When does the finite-range well (1 − r²)²/√r first bind in the s wave? Pointwise and averaged bounds

Take H = −∇² − g v(r) (ħ = 1, mass ½) in the continuum in three dimensions, with v(r) = (1 − r²)²/√r for r < 1 and v = 0 beyond. Bound states with ℓ = 0 appear at g = g₁, g₂, …. Write the radial function at zero energy as f, and bound g₁ by iterating from f₀ = 1. Compare the start 1 − r⁴/5, and the case of ℓ = 1.

Bounds are rounded outwards (lower ones down, upper ones up), and Temple's parameter ρ is rounded down. Errors and gaps come from the printed numbers.

Let h = Gf be the bounded solution of −h″ − 2h′/r = v f on r ≤ 1 with h′(1) = −h(1), which joins on to the radial function 1/r outside. G has a positive kernel and eigenvalues 1/gⱼ, so g₁ lies between the extremes of f/Gf for any positive f (Collatz–Wielandt). Put fₙ₊₁ = Gfₙ.

v f₀ = 1/√r − 2r^(3/2) + r^(7/2)
f₁ = 64/231 − 4r^(3/2)/15 + 8r^(7/2)/63 − 4r^(11/2)/143
f₀/f₁ has its minimum 1/(64/231) = 231/64 ≈ 3.6094 at r = 0, and has its maximum 1/(64/585) = 585/64 ≈ 9.1406 at r = 1.
v f₁ = 64/(231√r) − 4r/15 − 128r^(3/2)/231 + 208r³/315 + 64r^(7/2)/231 − 24712r⁵/45045 + 1648r⁷/9009 − 4r⁹/143
f₂ = 9262592/156080925 − 256r^(3/2)/3465 + r³/45 + 512r^(7/2)/14553 − 104r⁵/4725 − 256r^(11/2)/33033 + 3089r⁷/315315 − 824r⁹/405405 + r¹¹/4719
f₁/f₂ has its minimum (64/231)/(9262592/156080925) = 675675/144728 ≈ 4.6686 at r = 0, and has its maximum (64/585)/(37/1755) = 192/37 ≈ 5.1892 at r = 1. Then f₃ and f₄ are found in the same way, but not written out.

G is symmetric, so aᵢ₊ⱼ = ∫₀¹ r² v fᵢ fⱼ dr depends only on i + j, and each aₖ/aₖ₊₁ is a Rayleigh quotient above g₁.
a₀ = 2/5 − 4/9 + 2/13 = 64/585 ≈ 0.1094017
a₁ = 128/1155 − 1/15 − 256/2079 + 104/945 + 128/3003 − 3089/45045 + 824/45045 − 1/429 = 37/1755 ≈ 0.02108262, a₀/a₁ = 192/37 ≈ 5.189189
a₂ ≈ 0.0042214030, a₁/a₂ ≈ 4.994221
a₃ ≈ 0.00084958072, a₂/a₃ ≈ 4.968807
a₄ ≈ 0.00017111634, a₃/a₄ ≈ 4.964930

Temple's inequality needs a number ρ ≤ g₂. Here Tr G = ∫₀¹ r v dr = 64/231 ≈ 0.27706, so g₁ ≤ a₁/a₂ ≤ 4.995 gives g₂ ≥ 1/(64/231 − 1/4.995) ≥ 13. With ρ = 13, g₁ ≥ (ρaₖ₊₁ − aₖ)/(ρaₖ₊₂ − aₖ₊₁) if the numerator is positive, and k = 0 gives about 0.164672/0.0337956. The row for fₙ gives the extremes of fₙ₋₁/fₙ, and then Temple's lower and Rayleigh's upper bound from the unrounded moments up to a₂ₙ, each pair with its relative gap.

iterate | least ratio | greatest | gap/g₁ | Temple | Rayleigh | gap/g₁
f₁ | 3.60 | 9.15 | 112% | 4.872 | 4.995 | 2.5%
f₂ | 4.66 | 5.19 | 11% | 4.9625 | 4.96494 | 0.049%
f₃ | 4.908 | 4.995 | 1.8% | 4.964147 | 4.964210 | 0.0013%
f₄ | 4.9544 | 4.9689 | 0.29% | 4.9641891 | 4.96419085 | 0.000035%

A validated node count gives 4.964190315 < g₁ < 4.964190317, and g₂ ≈ 30.27. Measured from the middle of that interval, the last step divided the least ratio's error by 5.7 and Rayleigh's by 37. Knowing g₂ ≥ 30.2 would raise Temple's bound at f₂ to 4.964167, and cut its error from 0.034% to 0.00047%.

Starting instead from f₀ = 1 − r⁴/5:
v f₀ = 1/√r − 2r^(3/2) + 4r^(7/2)/5 + 2r^(11/2)/5 − r^(15/2)/5
f₁ = 9984/36575 − 4r^(3/2)/15 + 8r^(7/2)/63 − 16r^(11/2)/715 − 8r^(15/2)/1275 + 4r^(19/2)/1995
f₀/f₁ has its minimum 1/(9984/36575) = 36575/9984 ≈ 3.6634 at r = 0, and has its maximum (4/5)/(7424/69615) = 13923/1856 ≈ 7.5016 at r = 1. Then f₂ is found in the same way, but not written out.
a₀ = 2/5 − 4/9 + 6/65 + 8/85 − 6/175 − 4/625 + 2/725 ≈ 0.1040538
a₁ = 11383/562275 ≈ 0.02024454, a₀/a₁ ≈ 5.139845
a₂ ≈ 0.004057820, a₁/a₂ ≈ 4.989019
So a₁/a₂ gives g₁ ≤ 4.990, an error of 0.52% instead of 0.62%, and f₁/f₂ lies between 4.68 and 5.17, a gap of 9.9% instead of 11%.

For ℓ = 1, the radial function is r f, −h″ − 4h′/r = v f with h′(1) = −3h(1), and aᵢ₊ⱼ = ∫₀¹ r⁴ v fᵢ fⱼ dr. From f₀ = 1:
v f₀ = 1/√r − 2r^(3/2) + r^(7/2)
f₁ = 64/693 − 4r^(3/2)/27 + 8r^(7/2)/91 − 4r^(11/2)/187
f₀/f₁ has its minimum 1/(64/693) = 693/64 ≈ 10.828 at r = 0, and has its maximum 1/(64/5967) = 5967/64 ≈ 93.234 at r = 1. Then f₂ is found in the same way, but not written out.
a₀ = 2/9 − 4/13 + 2/17 = 64/1989 ≈ 0.03217697
a₁ = 142/125307 ≈ 0.001133217, a₀/a₁ = 2016/71 ≈ 28.39437
a₂ ≈ 0.000047114391, a₁/a₂ ≈ 24.05246
a₃ ≈ 2.0455323×10⁻⁶, a₂/a₃ ≈ 23.03283
a₄ ≈ 9.0011564×10⁻⁸, a₃/a₄ ≈ 22.72522
Tr G² = 48128/20675655 ≈ 0.0023278 and g₁ ≤ a₁/a₂ ≤ 24.06 allow ρ = 40.8. Temple's quotient at f₂ is about 0.0000363433/(1.62694×10⁻⁶), so the moments give 22.33 ≤ g₁ ≤ 22.73, while f₁/f₂ lies between 17.0 and 28.4. These gaps are 1.8% and 51% of the node count's g₁ ≈ 22.57.